Quadrupole sum rules for the m = 4 state of planar hydrogen, and the bounds that they give

In atomic units and the continuum, H = −½∇² − 1/r in the plane, and ψ is its nodeless state with m = 4, of energy E = −2/81. The operator W = (x + iy)² raises its angular momentum by 2. Let w be the weights of the normalized Wψ on the levels of H, continuum included, and ω their energies above E, in units of 2|E|. From the sums t_k = Σw/ωᵏ, bound X = Σww′/(ω + ω′), this channel's dispersion sum for two such systems; and this channel's mean excitation energy I, defined by t₋₁ ln I = Σwω ln ω. Bounds are rounded outwards. Widths are taken from the printed bounds; other table entries, intermediate steps and diagnostics use unrounded values.

With s = 2r/9, the reduced radial function of Wψ is g = s^(13/2) e⁻ˢ, with the moments ⟨s⁻²⟩ = 1/39, ⟨s⁻¹⟩ = 2/13, ⟨s⟩ = 7, ⟨s²⟩ = 105/2 and ⟨s³⟩ = 420. In its channel, K = (H − E)/(2|E|) acts as K sʲg = [(j + 2)sʲ⁻¹ − ½j(j + 12)sʲ⁻²]g. Its lowest levels are ω₁ = ½(1 − (9/13)²) = 44/169 and ω₂ = ½(1 − (3/5)²) = 8/25, and the continuum starts at ½. Since Kg = 2g/s, t₋₁ = 4/13 and t₋₂ = 4/39.

Inverse powers stay polynomial (Dalgarno–Lewis). Matching from the top power down gives K⁻¹g = (13/12 + s/3)g, K⁻²g = (39/16 + 3s/4 + s²/12)g and K⁻³g = (221/32 + 17s/8 + 9s²/32 + s³/60)g. So t₁ = 13/12 + 7/3 = 41/12, t₂ = ‖K⁻¹g‖²/‖g‖² = 169/144 + 91/18 + 35/6 = 193/16, and likewise t₃ = 2787/64, t₄ = 122639/768 and t₅ = 606393/1024. All sums to t₁₈ take 38 ms in exact arithmetic. They are moments in u = 1/ω, which lies between 0 and 169/44. Gauss's rule with k free nodes matches 2k moments, and Radau's, with one more node fixed, matches 2k + 1. If a function's next derivative keeps one sign, so does the error of either.

For X, the kernel uu′/(u + u′) has negative even derivatives in each variable, so Gauss's rule for w is too high. That for wω, with the kernel u²u′²/(u + u′), is too low. One node each gives 1/(2t₋₁) = 13/8 ≤ X ≤ t₁/2 = 41/24. Two nodes for w are the roots of 135/16 − 6u + u², with 0.2222 at 2.250 and 0.7778 at 3.750. So X ≤ 0.2222²×1.1250 + 2×0.2222×0.7778×1.4062 + 0.7778²×1.8750 ≈ 1.676. For wω they are 0.0840 at 2.049 and 0.2237 at 3.701.
k | last sum used | lower | upper | width/X
1 | t₁ | 1.625 | 1.709 | 5.0%
2 | t₃ | 1.6745 | 1.6760 | 0.090%
3 | t₅ | 1.675432 | 1.675460 | 0.0017%
4 | t₇ | 1.67545073 | 1.67545137 | 3.8×10⁻⁵%
The closed-form spectrum gives X = 1.67545 to six digits (uncertified).

For I, −ln u has positive even derivatives, so Gauss's rule for the weights wω is too low. Those of −u ln u are negative, so the rule for wω² is too high. One node each gives t₋₁/t₀ = 4/13 ≤ I ≤ t₋₂/t₋₁ = 1/3. Two nodes are the roots of 91/12 − 23u/4 + u² and of 13/2 − 65u/12 + u². They put 0.0840 at 2.049 and 0.2237 at 3.701 in the first case, and 0.0349 at 1.795 and 0.0676 at 3.622 in the second.
k | last sum used | lower | upper | width/I
1 | t₀ | 0.307 | 0.334 | 8.5%
2 | t₂ | 0.3175 | 0.3186 | 0.35%
3 | t₄ | 0.31809 | 0.31820 | 0.035%
4 | t₆ | 0.318155 | 0.318171 | 0.0050%
5 | t₈ | 0.3181646 | 0.3181679 | 0.0010%
6 | t₁₀ | 0.31816656 | 0.31816734 | 0.00025%
The closed-form spectrum gives I = 0.318167 to six digits (uncertified).